Low levels of the attractive Hellmann potential, bounded by tangent power laws

In the continuum in three dimensions, H = −½∇² + V(r) in atomic units, with V(r) = −(1 + 4e^(−2r))/r. A level (n,ℓ) has n radial nodes and angular momentum ℓ. Bound (0,0), (0,1), (0,2), (1,1), (0,3), (2,0), (1,2) and (1,3), with errors relative to each level's binding energy.

Bounds are rounded outwards (lower ones down, upper ones up). Errors and gaps come from the printed numbers.

Here V′ = 1/r² + (4/r² + 8/r)e^(−2r) is positive, and V″ = −2/r³ − 8(1 + 2r + 2r²)e^(−2r)/r³. If V is a convex function of h(r), each tangent c + a h lies below V and bounds every level from below, by min–max. Concavity gives upper bounds. Any contact radius t is valid. The tables round the best t, and give the tangent's a and c, the level in the potential a h, and the bound that results. Errors are measured from the middle of the node count's intervals, in the last table.

For h = −1/r, rV″ + 2V′ = −16e^(−2r) is negative, so V is concave in h. Then a = 1 + (4 + 8t)e^(−2t) and c = 8e^(−2t). The Coulomb levels give E ≤ c − 0.5a²/N², with N = n + ℓ + 1. This is best where t³V′ = t + (4t + 8t²)e^(−2t) equals N².
level | N | t | a | c | level of a h | upper | error
(0,0) | 1 | 0.21 | 4.732026 | 5.2564 | −11.1960 | −5.93 | 8.1%
(0,1) | 2 | 3.9 | 1.0144 | 0.0033 | −0.1286 | −0.125 | 20%
(0,2) | 3 | 9 | 1.0000 | 1×10⁻⁷ | −0.055556 | −0.05555 | 0.22%
(1,1) | 3 | 9 | 1.000 | 1×10⁻⁷ | −0.05556 | −0.0555 | 15%
(0,3) | 4 | 16 | 1.0000000 | 1×10⁻¹³ | −0.031250000 | −0.03124999 | 0.0021%
(2,0) | 3 | 9 | 1.000 | 1×10⁻⁷ | −0.05556 | −0.0555 | 43%
(1,2) | 4 | 16 | 1.00000 | 1×10⁻¹³ | −0.0312500 | −0.031249 | 0.22%
(1,3) | 5 | 25 | 1.0000000 | 2×10⁻²¹ | −0.020000000 | −0.01999999 | 0.0027%

From below, V ≥ −5/r gives E ≥ −12.5/N²: −12.50 for (0,0), −3.13 for (0,1), −1.39 for (0,2), −1.39 for (1,1), −0.782 for (0,3), −1.39 for (2,0), −0.782 for (1,2) and −0.500 for (1,3).

A validated node count gives the true levels. They are shown with the gap between the best bounds above, the uncertified mean radius, and the local power 1 + rV″/V′ there:
level | E between | envelope gap | ⟨r⟩ | power
(0,0) | −6.450 and −6.449 | 102% | 0.328 | −1.20
(0,1) | −0.1570 and −0.1569 | 1910% | 3.64 | −1.14
(0,2) | −0.055675 and −0.055674 | 2400% | 10.5 | −1.00
(1,1) | −0.06503 and −0.06502 | 2050% | 10.5 | −1.00
(0,3) | −0.03125065 and −0.03125064 | 2400% | 18.0 | −1.00
(2,0) | −0.09788 and −0.09787 | 1360% | 7.72 | −1.00
(1,2) | −0.0313185 and −0.0313184 | 2400% | 20.9 | −1.00
(1,3) | −0.02000055 and −0.02000053 | 2400% | 31.5 | −1.00

Of the seven steps between these levels in order of energy, the envelopes prove (0,0) < (0,1). Concavity in −1/r itself (Baumgartner–Grosse–Martin) puts (1,1) below (0,2), (2,0) below (1,1) and (1,2) below (0,3), in fact by 0.0094, 0.033 and 0.000068.